Lower bounds from smaller clusters, for a trion on a neutral donor with hole mass 1 and electron mass 1 in a plane

Five point charges move in a continuous plane, with H = Σ pᵢ²/2mᵢ + Σᵢ<ⱼ qᵢqⱼ/rᵢⱼ and ħ = 1. Particles 1 to 5 have charges +1, +1, −1, −1, −1 and masses ∞, 1, 1, 1, 1. E is the bottom of the spectrum. No exclusion principle is imposed, as if identical particles were bosons or all had different internal states. Labels such as 13 name groups of particles. Bound E by splitting H.

Bounds are rounded outwards (lower ones down, upper ones up). Gaps, and percentages of them, come from the printed numbers.

If H is split into pieces, E is at least the sum of their ground energies. An attraction −g/r with kinetic energy νk²/2, where the momentum k is conjugate to the separation, has the ground energy −2g²/ν. An isolated pair has ν = 1/mᵢ + 1/mⱼ:
attracting pairs | g | ν | energy alone
13, 14, 15 | 1 | 1 | −2
23, 24, 25 | 1 | 2 | −1

Drop the repulsions (12, 34, 35, 45) and divide each particle's kinetic energy equally among its attractions. Rounded down, the pairs get ν₁₃ = ν₁₄ = ν₁₅ = 0.5; ν₂₃ = ν₂₄ = ν₂₅ = 5/6, so E ≥ −2[3 × 1/0.5 + 3 × 1/(5/6)] = −19.200. Better, particle 2 gives 1/3 to 23, 1/3 to 24 and 1/3 to 25; 3 gives 0.67 to 13 and 0.33 to 23; 4 gives 0.67 to 14 and 0.33 to 24; 5 gives 0.67 to 15 and 0.33 to 25. Then ν₁₃ = ν₁₄ = ν₁₅ = 0.67; ν₂₃ = ν₂₄ = ν₂₅ = 0.6633, and E ≥ −2[3 × 1/0.67 + 3 × 1/0.6633] ≥ −18.001.

Any combination Σcₙpₙ with cⱼ − cᵢ = 1 (and c₁ = 0) is conjugate to the separation of i and j. A semidefinite program picks
k₁₃ = 0.192p₂ + p₃ + 0.045p₄ + 0.045p₅, ν₁₃ = 0.769
k₁₄ = 0.192p₂ + 0.045p₃ + p₄ + 0.045p₅, ν₁₄ = 0.769
k₁₅ = 0.192p₂ + 0.045p₃ + 0.045p₄ + p₅, ν₁₅ = 0.769
k₂₃ = −0.545p₂ + 0.455p₃ − 0.083p₄ − 0.083p₅, ν₂₃ = 1.025
k₂₄ = −0.545p₂ − 0.083p₃ + 0.455p₄ − 0.083p₅, ν₂₄ = 1.025
k₂₅ = −0.545p₂ − 0.083p₃ − 0.083p₄ + 0.455p₅, ν₂₅ = 1.025
To three decimals, Σνk² is 0.998p₂² + 0.998p₃² + 0.998p₄² + 0.998p₅² − 0.001p₂·p₃ − 0.001p₂·p₄ − 0.001p₂·p₅ + 0.001p₃·p₄ + 0.001p₃·p₅ + 0.001p₄·p₅, and twice the kinetic energy is p₂² + p₃² + p₄² + p₅². Unrounded, the latter minus the former is positive semidefinite. So E ≥ −2[3 × 1/0.769 + 3 × 1/1.025] ≥ −13.656.

A triple can also keep part of a repulsion. Each takes a positive part of the kinetic form, which fixes its three ν (rounded here, with their shares of the isolated values; the rest of each is spent in triples that lack that pair). Its energy is at least inf (hφ)/φ for its Hamiltonian h and any φ > 0 (Barta). Here log φ is a polynomial of 255 terms in compactified distances, and Bernstein expansions verify the infimum. With optimized shares:
134 (and likewise 135, 145): potential −0.395/r₁₃ − 0.395/r₁₄ + 0.49/r₃₄, with ν₁₃ = 0.3366 (34%), ν₁₄ = 0.3366 (34%), ν₃₄ = 0.5600 (28%). Its pair 13 alone would have −0.9271, and the triple is above −0.9369.
234 (and likewise 235, 245): potential −0.36/r₂₃ − 0.36/r₂₄ + 0.51/r₃₄, with ν₂₃ = 0.4801 (24%), ν₂₄ = 0.4801 (24%), ν₃₄ = 0.0363 (1.8%). Its pair 23 alone would have −0.5399, and the triple is above −0.5454.
123 (and likewise 124, 125): potential −0.21/r₁₃ − 0.28/r₂₃ + (1/3)/r₁₂, with ν₁₃ = 0.2398 (24%), ν₂₃ = 0.3892 (19%), ν₁₂ = 0.0263 (2.6%). Its pair 23 alone would have −0.4029, and the triple is above −0.4094.
So E ≥ −3 × 0.9369 − 3 × 0.5454 − 3 × 0.4094 ≥ −5.676.

From above, 300 correlated Gaussians give E ≤ −3.719, in ball arithmetic. Relative to that energy:
pieces | E ≥ | gap | seconds
pairs, equal shares | −19.200 | 416% | –
pairs, tuned shares | −18.001 | 384% | –
pairs, mixed momenta | −13.656 | 267% | 0.02
triples | −5.676 | 53% | 70
Thus −5.676 ≤ E ≤ −3.719, from the row for triples. Triples close 80% of the gap that pairs leave.

The rest is uncertified. The triples' own trial energies add up to −5.621, so up to about 2.8% of their gap comes from bounding them, and the rest from the splitting. With the repulsions dropped, the best triples would give about −12.9. In the Gaussian state the repulsion is 1.36 (12) and 3.33 (34, 35, 45), or 47% of the pairs' gap of 9.937. Each triple's mean in that state exceeds its bound. The last column is the loss, relative to |E|, of the best splitting without that triple and its copies.
triple | mean | excess, over all copies | loss without it
134 (×3) | −0.7603 | 0.5298 | 59%
234 (×3) | −0.2526 | 0.8784 | 46%
123 (×3) | −0.2270 | 0.5472 | 36%

The relaxations' optimal ⟨1/r⟩, beside the Gaussian state's:
pairs | coupling | pairs' optimum | triples' optimum | Gaussians
12 | +1 | dropped | 0.88 | 1.36
13, 14, 15 | −1 | 5.20 | 2.7 | 2.44
23, 24, 25 | −1 | 3.90 | 1.9 | 1.60
34, 35, 45 | +1 | dropped | 0.58 | 1.11